Bounds on the lowest ²Σ⁺ and ⁴Π levels of BBe⁶⁺ at R = 0.6 bohr

Three electrons move in the continuum around fixed nuclei: B and Be are a distance R apart, where R = 0.6. In atomic units Ĥ = h₁ + h₂ + h₃ + 1/r₁₂ + 1/r₁₃ + 1/r₂₃, with h = −∇²/2 − 5/r_B − 4/r_Be. Energies omit the nuclear repulsion, 20/0.6 ≈ 33.333. The point group is C∞v, of whose rotations about the z axis only multiples of 45° are used to sort the states. In each of the sectors ²Σ⁺ (totally symmetric) and ⁴Π (transforming like x), the levels are E₀ ≤ E₁ ≤ …, with each multiplet counted once. Enclose E₀.

Bounds are rounded outwards (lower ones and ρ down, upper ones up). Percentage gaps come from the printed numbers.

The simplest bound unites the centres. With the hydrogen-like g_A = −∇²/2 − 9/r_A, h = (5/9)g_B + (4/9)g_Be, so dropping the repulsion and filling each g's shells gives at least −91.125 for doublets (1s² 2s) and −60.75 for quartets (1s 2s 2p). The states of h below −1.94 are counted by the eigenvalues above 1 of its Birman–Schwinger kernel. Expanding that in 1300 Sturmians, with a bound on the rest, shows that eigenvalue number 31 is at most 0.954, so there are only 30: 10×σ + 6×π + 3×δ + φ. Gaussian orbitals |i⟩ approximate those, and 3×σ + 2×π more allow for correlation. Bounds on their residuals prove h ≥ Σ eᵢ|i⟩⟨i| − 1.94(1 − P), where P projects on all 37. These are the main ones used below, with their radius about the centre of charge, their mean inverse distance from each kind of centre (which shows where they sit) and their e:

orbital | √⟨r²⟩ | ⟨1/r_B⟩ | ⟨1/r_Be⟩ | e
1σ | 0.393 | 4.41 | 2.37 | −19.943
2σ | 0.518 | 2.58 | 3.75 | −13.803
1π | 0.771 | 1.60 | 1.49 | −8.097
3σ | 1.07 | 1.40 | 1.12 | −6.756
4σ | 1.3 | 1.03 | 1.19 | −5.122
2π | 1.2 | 1.04 | 1.05 | −4.633
1δ | 1.4 | 0.88 | 0.87 | −4.189
3π | 1.7 | 0.80 | 0.77 | −3.884
4π | 2.5 | 0.57 | 0.58 | −2.578
1φ | 2.2 | 0.54 | 0.53 | −2.466

Without repulsion a configuration has its bare energy, the sum of its e. Bazley's projection restores part of the repulsion: by Cauchy–Schwarz, 1/r₁₂ is at least the operator that is (Q r₁₂ Q)⁻¹ on a set Q of orbital pairs and 0 elsewhere. One use of it is to split Ĥ into pairs, as half the sum of hᵢ + hⱼ + 2/rᵢⱼ. Each term is then above −30.750 (³Σ⁺) as a triplet and −35.069 (¹Σ⁺) as a singlet. That gives (3/4)(−30.750 − 35.069) ≥ −49.365 for doublets, which have on average 3/2 pairs of each kind, and (3/2)(−30.750) ≥ −46.125 for quartets, whose three pairs are all triplets. With the three projected repulsions kept together, a state with an electron outside P is only known to lie above the other two electrons' bound plus that electron's −1.94. That is a ceiling on the bounds, at −37.391 − 1.94 = −39.331 for doublets and −32.231 − 1.94 = −34.171 for quartets. With all pairs in Q, the sectors with the lowest bounds are:

sector | lowest configuration | bare | configurations | E₀ ≥
²Σ⁺ | (1σ)² 2σ | −19.943 − 19.943 − 13.803 = −53.689 | 1933 | −47.738
²Π | (1σ)² 1π | −19.943 − 19.943 − 8.097 = −47.983 | 2816 | −42.810
²Δ | (1σ)² 1δ | −19.943 − 19.943 − 4.189 = −44.075 | 2081 | −40.036
²Φ | (1σ)² 1φ | −19.943 − 19.943 − 2.466 = −42.352 | 1402 | ceiling
⁴Π | 1σ 2σ 1π | −19.943 − 13.803 − 8.097 = −41.843 | 1313 | −37.771
⁴Σ⁺ | 1σ 2σ 3σ | −19.943 − 13.803 − 6.756 = −40.502 | 797 | −36.970
⁴Δ | 1σ 2σ 1δ | −19.943 − 13.803 − 4.189 = −37.935 | 955 | −34.896
⁴Φ | 1σ 2σ 1φ | −19.943 − 13.803 − 2.466 = −36.212 | 634 | ceiling
⁴Σ⁻ | 1σ (1π)² | −19.943 − 8.097 − 8.097 = −36.137 | 667 | ceiling

The next bare energies in ²Σ⁺ are 1σ (2σ)² at −47.549, (1σ)² 3σ at −46.642 and (1σ)² 4σ at −45.008. The next bare energies in ⁴Π are 1σ 2σ 2π at −38.379, 1σ 2σ 3π at −37.630 and 1σ 2σ 4π at −36.324. With Q limited to pairs of the lowest orbitals (25 s in all), the ceiling and the first two levels' bounds are:

orbitals | ²Σ⁺ ceiling | E₀ ≥ | E₁ ≥ | ⁴Π ceiling | E₀ ≥ | E₁ ≥
2 | −39.629 | −48.393 | −44.446 | −34.313 | −40.471 | −37.007
4 | −39.614 | −48.378 | −44.431 | −34.313 | −38.130 | −37.007
5 | −39.566 | −48.303 | −42.749 | −34.292 | −38.098 | −36.986
7 | −39.552 | −48.222 | −42.599 | −34.269 | −38.069 | −36.963
13 | −39.545 | −48.210 | −42.590 | −34.267 | −37.993 | −35.291
17 | −39.529 | −48.167 | −42.541 | −34.255 | −37.977 | −35.278
30 | −39.520 | −48.154 | −42.533 | −34.253 | −37.954 | −35.241
33 | −39.495 | −48.034 | −42.303 | −34.215 | −37.883 | −35.169
37 | −39.331 | −47.738 | −42.109 | −34.171 | −37.771 | −35.121

For a normalized ψ of K symmetrized correlated Gaussians, λ = ⟨Ĥ⟩ is an upper bound and r = (Ĥ − λ)ψ is the residual. If λ < ρ ≤ E₁, then (Ĥ − E₀)(Ĥ − ρ) ≥ 0, which gives Temple's E₀ ≥ λ − ‖r‖²/(ρ − λ). Even with half its kinetic energy, h is certified to stay above −33. So with T the electrons' kinetic energy and any s > 0, Ĥ + c ≥ (T + s)/2 for c = 99 + s/2. Dividing the product by Ĥ + c discounts the residual's short wavelengths, and gives the weighted bound E₀ ≥ λ − μ(ρ + c)/(ρ − λ) for a certified μ ≥ 2⟨r|(T + s)⁻¹|r⟩. Both norms are rounded up far enough to cover the rounding of λ.

²Σ⁺ has ρ = −42.11, s = 20 and c = 109:

K | λ | ‖r‖² | μ | Temple's bound | weighted bound | seconds
4 | −46.308 | 320 | 1.31 | −122.6 | −67.182 | 0.3
8 | −46.892 | 271 | 0.736 | −103.6 | −57.188 | 0.6
16 | −47.215 | 208 | 0.317 | −88.0 | −51.369 | 1.5
32 | −47.347 | 123 | 0.101 | −70.9 | −48.638 | 3.6
64 | −47.384 | 69.6 | 0.0249 | −60.6 | −47.700 | 11
128 | −47.3939 | 30.4 | 0.00491 | −53.15 | −47.4561 | 37
256 | −47.3955 | 14.8 | 0.000879 | −50.20 | −47.4067 | 140

In the last row ρ − λ = 5.2855, so the weighted bound subtracts 0.000879·66.89/5.2855 ≤ 0.0112.

⁴Π has ρ = −35.13, s = 20 and c = 109 (its Gaussians also reach ⁴Φ, which Bazley's bound puts above −34.171):

K | λ | ‖r‖² | μ | Temple's bound | weighted bound | seconds
4 | −36.917 | 225 | 0.890 | −162.9 | −73.708 | 0.5
8 | −37.374 | 195 | 0.453 | −124.3 | −52.287 | 1.1
16 | −37.580 | 129 | 0.180 | −90.3 | −43.008 | 2.9
32 | −37.658 | 66.9 | 0.0517 | −64.2 | −39.169 | 7.2
64 | −37.678 | 39.7 | 0.0138 | −53.3 | −38.079 | 22
128 | −37.683 | 22.5 | 0.00364 | −46.50 | −37.789 | 72
256 | −37.6846 | 11.0 | 0.000851 | −42.00 | −37.7093 | 260

In the last row ρ − λ = 2.5546, so the weighted bound subtracts 0.000851·73.87/2.5546 ≤ 0.0247.

Here are the lower bounds together. In brackets is each one's gap to the best upper bound, relative to the ionization energy (the ion's ground energy, from a separate trial function, less this level's upper bound: −37.205 + 47.395 = 10.190 for ²Σ⁺) and the mean electron repulsion (3.984 for ⁴Π).

method | ²Σ⁺ | ⁴Π
united centres | −91.125 (429%) | −60.75 (579%)
bare | −53.689 (62%) | −41.843 (104%)
pairs | −49.365 (19%) | −46.125 (212%)
Bazley, 37 orbitals | −47.738 (3.4%) | −37.771 (2.2%)
Temple | −50.20 (28%) | −42.00 (108%)
weighted | −47.4067 (0.11%) | −37.7093 (0.62%)
E₀ ∈ | [−47.4067, −47.3955] | [−37.7093, −37.6846]

⁴Π − ²Σ⁺ is in [9.6862, 9.7221], and the first row whose bound on ⁴Π proves that order is "bare". Adding at least 33.333 for the centres puts ²Σ⁺ above −14.074, at least 15.898 above separated ground-state B³⁺ + Be³⁺ (at most −(5 − 5/16)² − 8 ≤ −29.972, by a screened 1s² trial function). The lowest doublet is ²Σ⁺, as the same methods give ²Π ≥ −42.810, ²Δ ≥ −40.036 and at least −39.331 in every other sector. The lowest quartet is ⁴Π, as the same methods give ⁴Σ⁺ ≥ −36.970, ⁴Δ ≥ −34.896 and at least −34.171 in every other sector. The last trial functions have these means, which are not bounds (Σ runs over the electrons or their pairs, and equivalent centres are averaged):

state | kinetic energy | r₁₂ | Σ1/rᵢⱼ | Σ1/r_B | Σ1/r_Be
²Σ⁺ | 33.534 | 0.650 | 6.041 | 10.778 | 8.270
⁴Π | 29.149 | 0.887 | 3.984 | 8.287 | 7.346